Testing a bound from the variance for a sech-type well in two-dimensional hyperbolic space

A particle in two-dimensional hyperbolic space of curvature −1 has H = −∇² + V with V = −8 sech²r + 2 sech⁴r (ħ²/2m = 1), where r is the distance from a fixed point. E₀ is its lowest energy. The ground state has no node, so work among radial states. Here ∇²ψ = ψ″ + ψ′ coth r, with weight sinh r. Put y = sech²r ∈ (0, 1], so that y′ = −2y tanh r, tanh²r = 1 − y and V = 2y² − 8y. The state ψ = (1 − 3y)φ with φ = sech²r has mean energy η and variance σ². Let C = η − σ. Prove or refute the claim E₀ ≥ C.

Bounds are rounded outwards (lower ones down, upper ones up), energy variances are rounded up, and in the proof C is rounded towards E₀. Gaps and percentages come from the rounded numbers as printed.

For ψ = (1 − 3y)φ with φ = sech²r, Hψ = (−2 + 34y − 34y² − 6y³)φ. Averaging over the normalized φ², ⟨yⁿ⁺¹⟩/⟨yⁿ⟩ = (2n + 3)/(2n + 5), so ⟨y⟩ = 3/5, ⟨y²⟩ = 3/7, ⟨y³⟩ = 1/3, ⟨y⁴⟩ = 3/11, ⟨y⁵⟩ = 3/13 and ⟨y⁶⟩ = 1/5. Then
  ‖ψ‖² = ⟨1 − 6y + 9y²⟩ = 1 − 18/5 + 27/7 = 44/35
  (ψ, Hψ) = ⟨−2 + 40y − 136y² + 96y³ + 18y⁴⟩ = −2 + 24 − 408/7 + 32 + 54/11 = 48/77
  ‖Hψ‖² = ⟨4 − 136y + 1292y² − 2288y³ + 748y⁴ + 408y⁵ + 36y⁶⟩ = 4 − 408/5 + 3876/7 − 2288/3 + 204 + 1224/13 + 36/5 = 25664/1365
so η = (48/77)/(44/35) = 60/121 and σ² = (25664/1365)/(44/35) − (60/121)² < 14.8. Exactly, σ² = 8399296/570999, so C = 60/121 − √(8399296/570999) < −3.3394. Some point of the spectrum lies within σ of η, but it need not be the lowest.

For real W(r), integrating ‖ψ′ + Wψ‖² by parts gives H = A†A + U, with A = d/dr + W and U = V + div W − W², where div W = W′ + W coth r. As A†A ≥ 0, E₀ ≥ inf U, and a number lies under U if the difference can be written with no negative term. With W = a tanh r, U = a − a² + (a² + a − 8)y + 2y², and inf U is largest near a = 1.93. For W = 2 tanh r,
  div W = 2 + 2y and W² = 4 − 4y
  U = −2 − 2y + 2y²
  U + 5/2 = 1/2 − 2y + 2y² = 2(y − 1/2)² ≥ 0
so E₀ ≥ −5/2 = −2.5. That exceeds C, so the claim is true here.

Upper bound. The mean energy of any trial state is at least E₀. The state ψ = (sech r)^a has ⟨yⁿ⁺¹⟩/⟨yⁿ⟩ = (2a + 2n − 1)/(2a + 2n + 1), and kinetic energy 2a²/(2a + 1). So ⟨H⟩ = 2a²/(2a + 1) − 8(2a − 1)/(2a + 1) + 2(2a − 1)/(2a + 3), which has a minimum near a = 1.99, and a = 2 gives E₀ ≤ 8/5 − 24/5 + 6/7 = −82/35 < −2.3428.

So −2.5000 ≤ E₀ ≤ −2.3428, a gap of 6.1% of the binding energy (2.59 below the continuum at 1/4). Numerically (uncertified) E₀ ≈ −2.34462. On the same scale the lower bound misses it by 6.0%, and the upper by 0.070%. C ≈ −3.33947 lies below the numerical E₀ by 38% of that scale.